Bounds on the charge gap of heptafulvalene in the Hubbard model

The molecule is C₁₄H₁₂, with the SMILES C1=CC=CC(=C2C=CC=CC=C2)C=C1. Its 14 carbons, numbered in that order, have one π orbital each, and the 15 bonds are 1–2–…–12, 13–14, 1–14, 5–13 and 6–12. The Hamiltonian is H = −t Σ hᵢⱼ + U Σ nᵢ↑nᵢ↓, where hᵢⱼ = Σσ (c†ᵢσ cⱼσ + h.c.) hops along a bond. Here t = 1 and U = 1.5, so energies are in units of t.

E(N) is the lowest energy of this finite lattice model with N π electrons and any spin. We bound Δ = E(15) + E(13) − 2E(14), the model's ionization energy less its electron affinity.

Bounds are rounded outwards (lower ones down, upper ones up). Differences and percentages come from the printed numbers.

The Hückel levels are −2.2631, −1.9122, −1.5157, −1.2470 (twice), −1, 0.1826, 0.4450 (twice), 0.7135, 1.5962, 1.8019 (twice) and 2.1987, so 14 free electrons close a shell below a gap of 0.2624.

energy | N = 13 | N = 14 | N = 15 | second difference
free electrons | −18.1874 | −18.0048 | −17.5598 | 0.2624
least interaction energy | 0 | 0 | 1.5 | 1.5
best determinant found (upper bounds) | −13.687 | −12.746 | −11.609 | 0.196
matrix-product state (upper bounds) | −14.193 | −13.333 | −12.117 | 0.356

To prove Δ > 0, lower bounds on E(13) and E(15) must add up to more than 2×(−13.333) = −26.666. For each N we minimize ⟨H⟩ over moments for which ⟨A†B⟩ is a positive semidefinite matrix and ⟨A†(Σnᵢ − N)⟩ = 0, averaging over the eight permutations of the atoms that preserve H, and verify the dual solution in interval arithmetic. For N = 13 and 15 every multiplet has a member with total Sᶻ = ½, so that is fixed too. Rung 0 draws A and B from 1, cᵢσ, nᵢ, nᵢ↑nᵢ↓, cᵢ↑cᵢ↓ and the spins Sᵢ, and each later rung adds a family, all together with adjoints, spin-rotated images and i ↔ j.

rung | added | most moments | seconds | E(13) ≥ | E(14) ≥ | E(15) ≥ | Δ ≥ | Δ ≤
0 | – | 277 | 0.6 | −18.188 | −17.926 | −16.060 | −7.582 | 9.542
1 | nᵢ↓cᵢ↑ on the 14 atoms | 395 | 0.7 | −14.700 | −14.066 | −12.943 | −0.977 | 1.822
2 | Sᶻᵢcⱼ↑ + S⁻ᵢcⱼ↓ on the 15 bonds | 850 | 3.1 | −14.454 | −13.661 | −12.534 | −0.322 | 1.012
3 | Sᶻᵢcₖ↑ + S⁻ᵢcₖ↓ on the 18 pairs i, k two bonds apart | 1797 | 19 | −14.351 | −13.536 | −12.436 | −0.121 | 0.762
4 | c†ᵢσ cⱼσ′ and cᵢσ cⱼσ′ on the 15 bonds | 2411 | 34 | −14.349 | −13.535 | −12.434 | −0.117 | 0.760
5 | c†ⱼ↓cᵢ↑cᵢ↓ on the 15 bonds | 3374 | 62 | −14.321 | −13.513 | −12.401 | −0.056 | 0.716

No rung decides the sign of Δ, which the trial states put at 0.356. The last brackets on the three energies are 0.128, 0.180 and 0.284 wide, which makes that on Δ 0.772 wide, or 217% of the trial states' |Δ|.

Rung 4 gives these bounds when it is told less about the sector.

rung 4 with | E(13) ≥ | E(14) ≥ | E(15) ≥ | Δ ≥ | Δ ≤
no condition on Sᶻ | −14.392 | −13.535 | −12.449 | −0.175 | 0.760
only ⟨Σnᵢ⟩ = N | −14.392 | −13.535 | −12.449 | −0.175 | 0.760

These are some of the last rung's uncertified moments, with the symmetry-averaged trial states' in brackets.

moment | N = 13 | N = 14 | N = 15
⟨n₁⟩ | 0.924 (0.923) | 0.990 (0.984) | 1.071 (1.069)
⟨n₃⟩ | 0.937 (0.941) | 1.008 (1.018) | 1.062 (1.068)
⟨n₄⟩ | 0.909 (0.903) | 0.980 (0.960) | 1.076 (1.063)
⟨n₅⟩ | 0.958 (0.966) | 1.044 (1.077) | 1.082 (1.100)
Σ⟨nᵢ↑nᵢ↓⟩ | 2.164 (2.319) | 2.521 (2.711) | 3.010 (3.263)

For other values of U rung 4 gives:

U | E(13) | E(14) | E(15) | Δ ≥ | trial Δ | Δ ≤
1 | [−15.488, −15.410] | [−14.865, −14.756] | [−13.994, −13.809] | 0.030 | 0.293 | 0.511
2 | [−13.336, −13.091] | [−12.345, −12.045] | [−10.998, −10.546] | −0.244 | 0.453 | 1.053
4 | [−10.356, −9.769] | [−8.781, −8.211] | [−6.249, −5.371] | −0.183 | 1.282 | 2.422
8 | [−7.394, −6.567] | [−5.185, −4.675] | [0.574, 1.653] | 2.530 | 4.436 | 5.456
16 | [−5.283, −4.494] | [−2.705, −2.415] | [10.677, 11.621] | 10.224 | 11.957 | 12.537